Stark shift of 4-methylenecyclopentene at 120 kV/cm

Treat 4-methylenecyclopentene (SMILES C=C1CC=CC1) as a rigid rotor with principal axes a, b and c, ignoring nuclear spin. Its calculated dipole (B3LYP/def2-SVPD) is 0.32 D along the a axis. With no angular momentum about the field, a state is a function of the field's direction n = (x, y, z) in the frame (a, b, c). In GHz, with its rounded rotational constants, a coupling of 0.5034 per D·kV/cm and L = −i n×∇ on the unit sphere,

H = 7.19 L_x² + 3.48 L_y² + 2.42 L_z² − 19.3x.

Bound its lowest eigenvalue E, and how well 120 kV/cm orients the dipole. All claims are about this model, not about experiment.

Bounds, including derived ones and any figure marked "at least", are rounded outwards (lower ones down, upper ones up). Gaps and percentages come from the printed bounds.

The field term alone gives E ≥ −19.3. To use the kinetic energy, take Barta's bound E ≥ min Hψ/ψ with ψ = exp(k·n). The linear part of this local energy is (5.9k_x − 19.3)x, when k_y = k_z = 0, and the rest is −7.19(n×k)_x² − 3.48(n×k)_y² − 2.42(n×k)_z². Cancelling the linear part, with k ≈ (3.27, 0, 0), proves E ≥ −37.3, worse than before. The better choice k = (1.4, 0, 0) has

Hψ/ψ ≈ −11.04x − 4.743y² − 6.821z².

Add 6.83(x² + y² + z² − 1), which is zero, and complete the squares:

6.83(x − 0.8082)² + 2.087y² + 0.0092z² − 11.291.

Done in exact fractions, this gives E ≥ −11.30.

From above, k = (1.8, 0, 0) has |⟨n⟩| = coth 2|k| − 1/(2|k|) = 0.7237165, with |k| = 1.800000, and energy (0.7237165/1.800000)(2.95·1.8² − 19.3·1.8). Hence E ≤ −10.124.

For a convergent ladder, keep the spherical harmonics up to J, and within the rest replace the field term by its minimum, −19.3. That lowers H and leaves only shell J + 1 coupled; higher shells lie above 2.42(J + 2)(J + 3) − 19.3. At J = 0 the coupled levels solve E = −19.3²/[3(−13.40 − E)], the rest of shell 1 lies at −9.69 and −8.63, and the bound is the least of all these.

J | lower | Ritz (upper) | gap/|E| | time
0 | −20 | 0 | 197% | 4 ms
1 | −12.8 | −8.5 | 42% | 4 ms
2 | −10.29 | −10.04 | 2.5% | 4 ms
3 | −10.1797 | −10.1735 | 0.061% | 4 ms
4 | −10.177953 | −10.177868 | 0.00084% | 5 ms
5 | −10.177936 | −10.177934 | 2.0×10⁻⁵% | 6 ms

So the exponentials miss E by 11% from below and 0.53% from above, and the ladder passes them at J = 2 and J = 3. Second-order perturbation theory, −(19.3²/5.9)/3 = −21.0, is too low by at least 10. Harmonic libration about the field, with quanta 9.665 and 11.59, gives half their sum less 19.3, or −8.67, too high by at least 1.5.

E is concave in the field, and its slope against the relative field is −19.3⟨cos⟩, for the angle between dipole and field. At 118.8 and 121.2 kV/cm it is at least −10.03881 and −10.31735, against at most −10.17793 midway. So (−10.03881 + 10.17793)/0.01 ≤ 19.3⟨cos⟩ ≤ (−10.17793 + 10.31735)/0.01, and for 4-methylenecyclopentene ⟨cos⟩ lies in [0.7208, 0.7224]. The next eigenvalue of this H, 5.9 above E without a field, lies in [4.085237, 4.085249] by the last row's matrices, which is 14.2631 to 14.2632 above it.

Gaps and ratios use the printed bounds unless stated. Intermediate decimals and uncertified values are each rounded from full precision. The comparisons with E use the table's best bounds, which are tighter than the worked exponentials'.